Ring puckering of 1,3-dithiole

Let x measure the puckering of the five-membered ring in 1,3-dithiole (SMILES C1=CSCS1), as mass-weighted distance from planarity along a relaxed path, in units of 2.2 √u Å. In cm⁻¹, on the whole line,

H = −3.48 d²/dx² + V, V = −1178.4x² + 632.2x⁴.

V was fitted to MP2/def2-TZVP energies for |x| ≤ 1.2 (rms error 5 cm⁻¹); the rounded numbers define H. Bound the lowest even and odd levels, E₀ and E₁, and their difference δ. All claims are about this model, not about experiment.

Bounds, including derived ones and any figure marked "at most", are rounded outwards (lower ones down, upper ones up). Widths, ratios and the percentage come from the printed numbers.

V has minima of −549.12 at x = ±0.965, with harmonic quantum 181.1. A tangent to V as a function of x² is an oscillator that lies under it:

V ≈ −550.09 + 1.03232x² + 632.2(x² − 0.9328)².

Dropping the last term gives E₀ ≥ −548.2, from −550.09 + √(3.48·1.03232). That falls short of the best upper bound below by 99% of the zero-point energy, 88.59. The tangent at x² = 0.939 gives E₁ ≥ −540.8, from −557.42 + 3√(3.48·8.8716).

Bazley and Fox keep part of what was dropped: R² ≥ RPR for any projector P. For that take

V = −2048.328 + 1097.52x² + 632.2(x² − 1.8)².

Its oscillator has states |n⟩ at −2048.328 + 61.8010(2n + 1), and R = x² − 1.8 has ⟨n|R|n⟩ = 0.02815(2n + 1) − 1.8 and ⟨n + 2|R|n⟩ = 0.02815√((n + 1)(n + 2)). The rest of V is 632.2R². With P on the first N states of a given parity, only finitely many levels move. For N = 1, R|0⟩ = −1.772|0⟩ + 0.03982|2⟩, so the even block is

[−1.8, −44.6; −44.6, −1738.3],

with lowest eigenvalue at least −1740; the first unmoved even level is −1492. The smaller of the two bounds E₀, and is still below the tangent bound. Upper ends in the table are Ritz values in the same N + 1 states.

N | E₀ | E₁ | δ | width/final δ | time
1 | [−1740, −82] | [−1617, −133] | [−1535, 1607] | 1.8×10⁷ | 9 ms
3 | [−1248, −299] | [−1126, −342] | [−827, 906] | 9700000 | 10 ms
6 | [−542, −453] | [−472, −458] | [−19, 84] | 580000 | 10 ms
9 | [−460.68, −460.50] | [−460.551, −460.520] | [−0.06, 0.16] | 1200 | 20 ms
12 | [−460.52590, −460.52572] | [−460.525600, −460.525568] | [0.00012, 0.00034] | 1.2 | 20 ms
15 | [−460.52575137, −460.52575045] | [−460.52557200, −460.52557139] | [0.0001784, 0.0001800] | 0.0089 | 20 ms
18 | [−460.525750573, −460.525750569] | [−460.525571472, −460.525571470] | [0.0001790970, 0.0001791030] | 3.4×10⁻⁵ | 30 ms

The two brackets separate at N = 12. At N = 6 the lower bound on E₀ is off by at most 82 and the upper one by at most 7.6. The last row also gives E₂ in [−292.09324, −292.09323] and E₃ in [−292.06722, −292.06721]. Since E₀ < V(0) = 0, the ground state of 1,3-dithiole dips at planarity; the higher eigenvalues of the last row's matrices show that exactly 8 levels lie below the barrier. The splitting is 5.3691 to 5.3694 MHz. E₃ − E₂ is 150 times δ. The semiclassical estimate 181.1·exp(−12.663)/√(eπ) = 0.000196, with the barrier integral at the harmonic level, is 1.09 times δ.

With the same V and other masses, and R chosen afresh for each:

change | kinetic coefficient | N | E₀ | δ | lower end/0.0001790970
D for H throughout | 2.78 | 21 | [−469.741, −469.740] | [2.4972×10⁻⁵, 2.4973×10⁻⁵] | 0.139
T for H throughout | 2.36 | 24 | [−475.865, −475.864] | [5.1439×10⁻⁶, 5.1440×10⁻⁶] | 0.0287

Gaps and ratios use the printed bounds unless stated. Intermediate decimals and uncertified values are each rounded from full precision. The final bounds are the row N = 18, and the worked block is the row N = 1.